Quantum bond vibrations in a C₁₅H₁₃ skeleton with one five-membered ring and one six-membered ring

In a Su–Schrieffer–Heeger model without Coulomb terms, 15 π electrons in all, each of spin ½, move on 15 carbon atoms, bonded along 1–2–3–4–5–6–7–8–9–10–5, 6–11–12–13–14–15–11. The one-electron matrix h has −t on each of the 16 bonds, and each t is the coordinate of its own untruncated oscillator, with the potential (t − 1)²/κ and the quantum ω. In units of an unstrained bond's hopping, κ = 0.4 and ω = 0.1. Enclose the ground energy E, counted from the free oscillators' zero-point energy.

Bounds are rounded outwards (lower ones down, upper ones up), and both terms of a bond's energy are rounded so as to lower it. The tables' gaps come from the printed numbers.

At t = 1, det(x + h) = (x² + x − 1)²(x¹¹ − 2x¹⁰ − 11x⁹ + 22x⁸ + 40x⁷ − 80x⁶ − 59x⁵ + 116x⁴ + 37x³ − 64x² − 9x + 8). The occupied Hückel levels are −2.355, −1.961, −1.650, −1.221, −1.143, −0.618, −0.618, −0.347, the last singly, which give −19.479. A Lewis structure that doubles 2–3, 4–5, 6–11, 7–8, 9–10, 12–13, 14–15, at t = 1.4, gives E ≤ −7·2.4 = −16.8.

At any geometry the electrons' energy is at least −tr|X|, with X = h − μ, and tr|X| ≤ tr(A + XA⁻¹X)/2 for every matrix A > 0. That is quadratic in the t's, so H lies above a set of softened harmonic oscillators. For μ = 0 and a diagonal A, each atom adds −A/2. A bond gains −ct², with c the mean of 1/A on its two atoms, and its ground energy is −c/(1 − κc) + (ω/2)(√(1 − κc) − 1).
A = 1.9, as in McClelland's bound, gives E ≥ −15·0.95 − 16(0.6667 + 0.0056) = −25.0068. Better, take A = 1.4 on the one atom with one bond, 1.8 on the eleven atoms with two bonds and 2.2 on the three atoms with three bonds:
one bond of type 1–2: c = 40/63, 1 − κc = 47/63, energy −0.8511 − 0.0069
eight bonds of type 2–2: c = 5/9, 1 − κc = 7/9, energy −0.7143 − 0.006
five bonds of type 2–3: c = 50/99, 1 − κc = 79/99, energy −0.633 − 0.0054
two bonds of type 3–3: c = 5/11, 1 − κc = 9/11, energy −0.5556 − 0.0048
So E ≥ −(1·1.4 + 11·1.8 + 3·2.2)/2 − 1·0.858 − 8·0.7203 − 5·0.6384 − 2·0.5604 = −24.8332.

From above, relaxing the bonds to t = 1 + κp, with p the bond order, moves the levels to −2.88, −2.44, −2.08, −1.51, −1.44, −0.83, −0.80, −0.42, at an elastic cost of 2.465. From the unrounded levels, that determinant gives E ≤ −21.927, and mixing in states with one phonon and one electron–hole pair gives E ≤ −21.965 (30 ms). The tables give upper minus lower bound relative to the upper bound's gain over Hückel, here 2.486. The choice A = |X|, with μ at the Fermi level, makes the inequality exact at one geometry, but here μ lies on the half-filled level, so |X| is singular. The first two rows are worked above, and the last bound is a separate certificate with a full matrix A.
A | E ≥ | gap
a number | −25.0068 | 122%
by number of bonds | −24.8332 | 115%
optimized (20 ms) | −22.237 | 11%

The optimized A leaves frequencies of 0.48, 0.52, 0.61, 0.63, 0.67, 0.71, 0.73, 0.75, 0.77, 0.80, 0.81, 0.85, 0.86, 0.87, 0.88, 0.89 times ω. Against the determinant it loses 0.310, 32% of that in the potential's minimum and 68% in zero-point energy, while the phonon admixture gains 0.038. Uncertified:
bonds | relaxed t | mean t in the lower bound
1–2 | 1.34 | 1.34
2–3 | 1.19 | 1.19
3–4 | 1.30 | 1.30
4–5, 6–11 | 1.20 | 1.19
5–6 | 1.19 | 1.20
5–10 | 1.23 | 1.23
6–7 | 1.22 | 1.23
7–8 | 1.29 | 1.28
8–9 | 1.23 | 1.24
9–10 | 1.28 | 1.28
11–12, 11–15 | 1.20 | 1.20
12–13, 14–15 | 1.30 | 1.29
13–14 | 1.20 | 1.21

one change | range of relaxed t | E ≥, optimized A | E ≤ | gap
ω = 0.03 | as above | −22.074 | −21.940 | 5.4%
ω = 0.3 | as above | −22.599 | −22.027 | 22%
ω = 0.5 | as above | −22.906 | −22.077 | 32%
ω = 1 | as above | −23.579 | −22.174 | 52%
κ = 0.1 | 1.05 to 1.08 | −20.204 | −20.099 | 17%
κ = 0.2 | 1.10 to 1.17 | −20.888 | −20.720 | 14%
κ = 0.3 | 1.14 to 1.25 | −21.564 | −21.342 | 12%
κ = 1.2 | 1.43 to 2.11 | −27.644 | −27.005 | 8.5%
κ = 1.5 | 1.49 to 2.41 | −29.699 | −28.920 | 8.3%